Choosing moments to bound the energy of a C₁₈H₁₄ hydrocarbon with three hexagons in the Hubbard model

The molecule is C₁₈H₁₄, with the SMILES C=Cc1c(-c2ccccc2)ccc2ccccc12. Its 18 carbons, numbered in that order, have one π orbital each, and the 20 bonds are 1–2–…–10, 11–12–…–18, 3–18, 4–11, 5–10 and 13–18. The Hamiltonian is H = −Σ tᵢⱼhᵢⱼ + U Σ nᵢ↑nᵢ↓, where hᵢⱼ = Σσ (c†ᵢσ cⱼσ + h.c.) hops along a bond. The hopping tᵢⱼ is 1.1 on 1–2, 0.9 on 2–3 and 4–5, and 1 on the other bonds, with U = 2.

E₀ is the lowest energy of this finite lattice model with 18 π electrons. Which of 11 families of constraints raise a lower bound on it most cheaply?

Bounds are rounded outwards (lower ones down, upper ones up). Unless stated otherwise, gaps and percentages come from the printed numbers.

The Hückel levels are ±2.4144, ±2.0880, ±1.7219, ±1.4758, ±1.2261, ±1.0362, ±1, ±0.8235 and ±0.4924, so 18 free electrons close a shell below a gap of 0.9848, at a total of −24.56. With the interaction, the best determinant found gives E₀ ≤ −15.556, and a matrix-product state of bond dimension 200 gives E₀ ≤ −16.777. Their difference, 1.221, serves as the correlation energy.

A ground state makes the matrix ⟨A†B⟩ positive semidefinite for A, B in any list of operators, and has ⟨A†(Σnᵢ − 18)⟩ = 0, so the least ⟨H⟩ under these conditions is a lower bound. The first list has 1, cᵢσ, nᵢ, nᵢ↑nᵢ↓, cᵢ↑cᵢ↓, the spins Sᵢ and their adjoints. Averaging over spin rotations, particle–hole conjugation and the symmetry (6↔10, 7↔9) leaves 573 unknown moments, and the bound is −24.557, which up to rounding is no better than dropping the interaction. No state has the optimal moments found. They make atom 2 empty, single and double with probabilities p₀ = 0.000, p₁ = 1.000 and p₂ = 0.000, for which Cauchy–Schwarz limits √(⟨h₁₂⟩² + ⟨h₂₃⟩²) to √(8p₁)(√p₀ + √p₂) = 0.00, yet they have √(1.837² + 0.766²) = 1.99.

At atom 3 the equations of motion are
  [c₃↑, H] = −0.9c₂↑ − c₄↑ − c₁₈↑ + 2n₃↓c₃↑,
  [n₃↓c₃↑, H] = 2n₃↓c₃↑ − 0.9(n₃↓c₂↑ − S⁻₃c₂↓ + c†₂↓c₃↑c₃↓) − (n₃↓c₄↑ − S⁻₃c₄↓ + c†₄↓c₃↑c₃↓) − (n₃↓c₁₈↑ − S⁻₃c₁₈↓ + c†₁₈↓c₃↑c₃↓).
They suggest some of these 11 candidates, each taken together with adjoints, spin-rotated images and i ↔ j:
- Hubbard operators: nᵢ↓cᵢ↑ on the 18 atoms
- bond hops: c†ᵢσ cⱼσ′ on the 20 bonds
- bond pairs: cᵢσ cⱼσ′ on the 20 bonds
- spin-dressed electrons: Sᶻᵢcⱼ↑ + S⁻ᵢcⱼ↓ on the 20 bonds
- charge-dressed electrons: nᵢcⱼ↑ on the 20 bonds
- pair-dressed holes: c†ⱼ↓cᵢ↑cᵢ↓ on the 20 bonds
- assisted hops: Σσ (nᵢ,−σ − ½)c†ᵢσ cⱼσ on the 20 bonds
- spin-dressed Hubbard operators: Sᶻᵢ(nⱼ↓ − ½)cⱼ↑ + S⁻ᵢ(nⱼ↑ − ½)cⱼ↓ on the 20 bonds
- distant spin dressings: Sᶻᵢcₖ↑ + S⁻ᵢcₖ↓ on the 27 pairs i, k two bonds apart
- distant charge dressings: nᵢcₖ↑ on the 27 pairs i, k two bonds apart
- three-site density matrices: ρ ⪰ 0 on the 27 connected triples

Each round tries every candidate left. The table gives the share of the remaining gap that it closes, and in brackets the moments that it adds. Of those that close at least 2% and a third of the round's largest share, the best per added moment is kept. A row ends when its family is kept. We stop after three rounds. Figures for sets whose bounds aren't printed use unrounded values.

candidate | round 1 | round 2 | round 3
Hubbard operators | 91% (179)
bond hops | 81% (788) | 0.1% (788) | 4% (764)
bond pairs | 42% (284) | 0% (284) | 0% (260)
spin-dressed electrons | 0% (520) | 55% (747)
charge-dressed electrons | 57% (520) | 24% (747) | 6% (1217)
pair-dressed holes | 47% (481) | 9% (725) | 2% (1241)
assisted hops | 39% (1589) | 0% (1572) | 0% (1572)
spin-dressed Hubbard operators | 0% (566) | 24% (747) | 21% (1195)
distant spin dressings | 0% (820) | 24% (1150) | 33% (1864)
distant charge dressings | 0% (820) | 7% (1150) | 9% (1846)
three-site density matrices | 68% (855) | 15% (792) | 8% (676)

round | added | moments | largest block | seconds for the kept set | E₀ ≥ | gap/correlation energy
1 | Hubbard operators | 752 | 32 | 0.3 | −17.444 | 55%
2 | spin-dressed electrons | 1499 | 66 | 2.2 | −17.078 | 25%
3 | distant spin dressings | 3363 | 112 | 14 | −16.979 | 17%

The spin-dressed electrons work together with the Hubbard operators: they raise the bound by under 0.001 in round 1, but by 0.366 in round 2. Once the Hubbard operators are in, the gain from bond hops falls from 6.296 to under 0.001. Leaving one family out of the final set multiplies its gap by 39 (Hubbard operators), 2.5 (spin-dressed electrons) and 1.49 (distant spin dressings).

Here are some uncertified moments of the optima found, beside the symmetry-averaged trial state's. Spin correlations are left out where the energy needn't fix them yet.

moment | round 1 | round 2 | round 3 | trial state
⟨n₁↑n₁↓⟩ | 0.128 | 0.141 | 0.147 | 0.152
⟨n₂↑n₂↓⟩ | 0.157 | 0.165 | 0.165 | 0.167
⟨n₃↑n₃↓⟩ | 0.150 | 0.171 | 0.179 | 0.190
⟨n₄↑n₄↓⟩ | 0.155 | 0.176 | 0.181 | 0.192
⟨n₅↑n₅↓⟩ | 0.163 | 0.180 | 0.184 | 0.192
⟨n₆↑n₆↓⟩ | 0.150 | 0.166 | 0.171 | 0.181
⟨n₇↑n₇↓⟩ | 0.156 | 0.170 | 0.173 | 0.181
⟨h₁₂⟩ | 1.639 | 1.673 | 1.681 | 1.708
⟨h₂₃⟩ | 0.813 | 0.756 | 0.736 | 0.698
⟨h₃₄⟩ | 1.097 | 1.159 | 1.187 | 1.228
⟨h₃,₁₈⟩ | 0.984 | 1.000 | 1.009 | 1.000
⟨h₄₅⟩ | 0.739 | 0.710 | 0.693 | 0.658
⟨h₄,₁₁⟩ | 1.107 | 1.101 | 1.093 | 1.093
⟨h₅₆⟩ | 1.146 | 1.168 | 1.177 | 1.194
⟨S₁·S₂⟩ | – | −0.454 | −0.450 | −0.458
⟨S₂·S₃⟩ | – | −0.129 | −0.093 | −0.072
⟨S₃·S₄⟩ | – | −0.239 | −0.220 | −0.221
⟨S₃·S₁₈⟩ | – | −0.176 | −0.152 | −0.140
⟨S₄·S₅⟩ | – | −0.109 | −0.074 | −0.058
⟨S₄·S₁₁⟩ | – | −0.213 | −0.189 | −0.174

With the multipliers checked in interval arithmetic, the families kept give −16.979 ≤ E₀ ≤ −16.777. For other values of U, here is the bracket with the first list and Hubbard operators, and the share of it that one more family closes. Families that would need 1800 moments or more in the original model are left out.

U | 1 | 4 | 8 | 16
E₀ ≤ | −20.346 | −11.472 | −6.447 | −3.344
E₀ ≥ | −20.556 | −13.098 | −8.417 | −4.712
bond hops | 0% | 1% | 1% | 0.4%
bond pairs | 0% | 0% | 0% | 0%
spin-dressed electrons | 50% | 51% | 51% | 55%
charge-dressed electrons | 24% | 21% | 19% | 16%
pair-dressed holes | 11% | 7% | 5% | 2%
spin-dressed Hubbard operators | 22% | 29% | 46% | 57%
three-site density matrices | 11% | 19% | 29% | 40%